Relaxation rate of a birth–death process with saturable gain

A count n = 0, 1, 2, … rises by one at rate b(n) = 12(n + 1)/(n + 3) (saturable gain) and falls by one at rate d(n) = n + 0.05n(n − 1)(n − 2) (decay + three-body loss). Bound the generator's gap Δ, with no cut-off on n.

Bounds are rounded outwards (lower ones down, upper ones up), and the constant B in Hardy's inequality is rounded up. Percentages come from the printed bounds.

For any observable f, the differences f(n+1) − f(n) decay under a tridiagonal matrix whose row n is −d(n), a(n) = b(n) + d(n+1), −b(n+1). Constants drop out, so its lowest level is Δ. A positive trial vector with successive ratios v(n) gives Chen's Barta-type bound Δ ≥ inf κ(n), κ = a(n) − d(n)/v(n−1) − b(n+1)v(n).
With v = 1, κ = (3n⁴ + 18n³ + 35n² + 104n − 240)/[20(n + 3)(n + 4)], and runs −1, −0.2, 0.5, 93/70, 83/35, 11/3, …. Its least value is at n = 0, and gives no bound.

From π(n+1)/π(n) = b(n)/d(n+1), the equilibrium π runs 0.0054, 0.022, 0.065, 0.141, 0.217, 0.233, 0.175, 0.093, 0.036, 0.010, 0.0023, …, with median 5. Hardy's inequality gives Δ ≥ 1/(4B), where B is the largest product of a tail's probability and the resistance Σ1/(πb) between it and the median. From the unrounded π, the largest on each side are 0.2330 × 1.422 for n ≤ 3 and 0.1422 × 1.091 for n ≥ 7. So Δ ≥ 1/(4 × 0.332) ≥ 0.753.

To force κ ≥ x, take p(n) = b(n+1)v(n) from the pivots p(n) = a(n) − x − b(n)d(n)/p(n−1):
n | b | d | a | p at x = 2.16, rounded down | at 2.17, up
0 | 4 | 0 | 5 | 2.84 | 2.83
1 | 6 | 1 | 8 | 3.727 | 3.71
2 | 7.2 | 2 | 10.5 | 4.476 | 4.449
3 | 8 | 3.3 | 13.2 | 5.141 | 5.097
4 | 60/7 | 5.2 | 116/7 | 5.741 | 5.657
5 | 9 | 8 | 21 | 6.298 | 6.103
6 | 28/3 | 12 | 161/6 | 6.889 | 6.312
7 | 9.6 | 17.5 | 34.4 | 7.853 | 5.615
8 | 108/11 | 24.8 | 2421/55 | 10.85 | −1.516
9 | 10 | 34.2 | 56 | – | –
As p(8) ≥ b(9), continue with v = 1. Then κ(9 + j) − 2.16 ≥ (15j⁴ + 630j³ + 9679j² + 63880j + 147984)/[100(j + 12)(j + 13)] ≥ 0, so Δ ≥ 2.16. The pivot −1.516 shows that a finite block has a level at or below 2.17, so Δ ≤ 2.17.

The same two tests, with x optimized:
pivots kept | tail v | Δ ≥ | Δ ≤ | width over the best upper bound | seconds
2 | 1 | none | 3.63 | – | 0.1
3 | 1 | 0.270 | 3.03 | 128% | 0.09
5 | 1 | 1.48 | 2.47 | 46% | 0.1
7 | 1 | 2.096 | 2.229 | 6.1% | 0.09
9 | 1 | 2.1614 | 2.1690 | 0.35% | 0.08
10 | 1 | 2.16358 | 2.16486 | 0.059% | 0.1
12 | 1 | 2.16395 | 2.16398 | 0.0014% | 0.08

So 2.16395 ≤ Δ ≤ 2.16398, a width of 0.0014% of the upper bound. Hardy reaches 35% of that bound. The test function n has ⟨b⟩/Var n ≈ 8.71/2.88, about 1.40 times that bound (uncertified).